The saturation field of the Hubbard model on a chain with four-rings and five sites per cell

Spin-½ electrons move on an infinite one-dimensional lattice with sites A, B, C, D and E in each cell. Each cell's bonds, with the far end's cell offset in brackets, are of two types:
  α: A–B, A–D, A–E, B–C, C–D, C–E
  β: A–C(1)
Coordination numbers are 4 for A and C, and 2 for B, D and E.

  H = −Σ_bonds t T_ij + Σ_sites (U/2) q_i²,

with T_ij = Σ_σ (c†_iσ c_jσ + h.c.) and q_i = n_i − 1. Here t = 1 and U = 5. There is n = 1 electron per site. A field adds −ω times the total Sᶻ. What is the least ω = ω_c at which the state with all spins up is a ground state?

Bounds are rounded outwards (lower ones down, upper ones up), and Lanczos's values of Δ up. Percentages come from the printed bounds.

A lower bound on ω_c. The polarized state cannot hop, and is an eigenstate of H with energy 0 per site. If one flipped spin changes H by Δ, a dilute gas of them wins for ω < −Δ. Apply 2 S⁻_A − S⁻_B + 2 S⁻_C − S⁻_D − S⁻_E, summed over the cells R with phase exp(ikR) at k = π. Lanczos's recursion from this state has the diagonal elements 0, 5, 9625/1927, ≈5.0276, ≈4.9096 and squared couplings 140/11, 5781/385, ≈4.9535, ≈11.159. Numbers marked ≈ are rounded from exact fractions, which the later steps use. Two vectors give Δ = 2.5 − √(6.25 + 140/11) ≤ −1.8562, and further ones −2.3810, −2.4381 and −2.4542.
A larger basis has every configuration, up to translation, that H reaches in a few steps from a flip within one site. With 139 of them, the lowest Δ is about −2.065 at k = 0, −2.127 at π/6, −2.233 at π/3, −2.328 at π/2, −2.401 at 2π/3, −2.446 at 5π/6 and −2.461 at π. At k = π the proved bounds are:
steps | configurations | ω_c is at least
1 | 19 | 1.8582
2 | 39 | 2.3853
3 | 61 | 2.4415
4 | 75 | 2.4562
6 | 111 | 2.4604
9 | 161 | 2.4607
Going on to 211 configurations adds nothing at this precision.
The flip can also fall apart. A hole at k = π changes H by at most −0.5000, and a distant down electron at k = 0 by at most −0.5000, so ω_c ≥ 1, which is no better.

An upper bound. Spread the terms of one cell of H − ωSᶻ over equivalent places in a cluster operator h, or in several (I, II, …). The whole is then a positive sum of symmetric copies of these, so if all spins up is lowest in each, it is an exact ground state. The table has the least ω for which this was proved, with each type of term's total shared equally and with the shares optimized. In equal sharing, each of several clusters counts once for every symmetric copy that it has per cell. The equivalent sites are A ~ C and B ~ D ~ E. Sites are named by position, so B1 is site B of cell 1.
row | sites | bonds | equal weights | optimized | excess over 2.4607 | seconds
(a) | A0 B0; A0 C1 | 1α; 1β | 5.882 | 3.939 | 60% | <0.1
(b) | A0 B0 C1 | 1α 1β | 5.037 | 3.450 | 40% | <0.1
(c) | A0 B0 D0 C1 | 2α 1β | 4.710 | 3.138 | 28% | 0.1
(d) | A0 B0 C0 C1 | 2α 1β | 3.565 | 3.005 | 22% | 0.1
(e) | A0 B0 C0 D0 C1 | 4α 1β | 3.399 | 2.846 | 16% | 0.2
(f) | A0 B0 C0 D0 E0 C1 | 6α 1β | 3.266 | 2.726 | 11% | 0.6
(g) | A0 A1 B1 C1 D1 E1 C2 | 6α 2β | 3.954 | 2.605 | 5.9% | 2

Row (a), with sites numbered from 1 as listed, has bonds α 12 in I and β 12 in II. At ω = 3.94, take
  h on I = −6 T_12 + 1.922 q_1² + 7.5 q_2² − 5.91 Sᶻ_1 − 11.82 Sᶻ_2.
  h on II = −T_12 + 3.078(q_1² + q_2²)/2 − 1.97(Sᶻ_1 + Sᶻ_2)/2.
All spins up has −8.865 and −0.985. With Sᶻ lower by ½, 1, 3/2, … the lowest levels exceed that by about 1.78, 0.004, 11.87, 17.73 on I; 1.03, 0.0004, 2.02, 1.97 on II. So ω_c ≤ 3.94. The table's 3.939 has a separate certificate, not shown, with less rounded coefficients.

Row (b) has bonds α 12, β 13. At ω = 3.45, take
  h = −6 T_12 − T_13 + 5.206 q_1² − 0.206 q_3² + 7.5 q_2² − 6.118 Sᶻ_1 − 0.782 Sᶻ_3 − 10.35 Sᶻ_2.
All spins up has −8.625. The levels exceed that by about 0.0006, 0.0008, 0.58, 1.31, 13.33, 17.25. So ω_c ≤ 3.45.

Row (e) has bonds α 12 14 23 34, β 15. At ω = 2.85, take
  h = −4.041(T_12 + T_14)/2 − 1.959(T_23 + T_34)/2 − T_15 + 4.228 q_1² + 0.466 q_3² + 0.306 q_5² + 7.5(q_2² + q_4²)/2 − 3.526 Sᶻ_1 − 1.277 Sᶻ_3 − 0.897 Sᶻ_5 − 8.55(Sᶻ_2 + Sᶻ_4)/2.
All spins up has −7.125. The levels exceed that by about 0.39, 0.003, 0.56, 0.65, 2.31, 2.89, 6.79, 7.42, 12.45, 14.25. So ω_c ≤ 2.85. The table's 2.846 has a separate certificate.

Row (f) has bonds α 12 14 15 23 34 35, β 16. At ω = 2.73, take
  h = −4.456(T_12 + T_14 + T_15)/3 − 1.544(T_23 + T_34 + T_35)/3 − T_16 + 4.3 q_1² + 0.26 q_3² + 0.44 q_6² + 7.5(q_2² + q_4² + q_5²)/3 − 3.618 Sᶻ_1 − 0.946 Sᶻ_3 − 0.896 Sᶻ_6 − 8.19(Sᶻ_2 + Sᶻ_4 + Sᶻ_5)/3.
All spins up has −6.825. The levels exceed that by about 0.32, 0.003, 0.51, 0.61, 1.97, 2.47, 4.57, 5.05, 7.18, 7.68, 12.16, 13.65. So ω_c ≤ 2.73. The table's 2.726 has a separate certificate.

Row (g) is best, and equal weights reach only 3.266. Result: 2.4607 ≤ ω_c ≤ 2.605. So no larger complex can lie more than 0.1443 per flip below the best of the trial states. The upper bound comes from row (g), by a separate certificate that is not shown.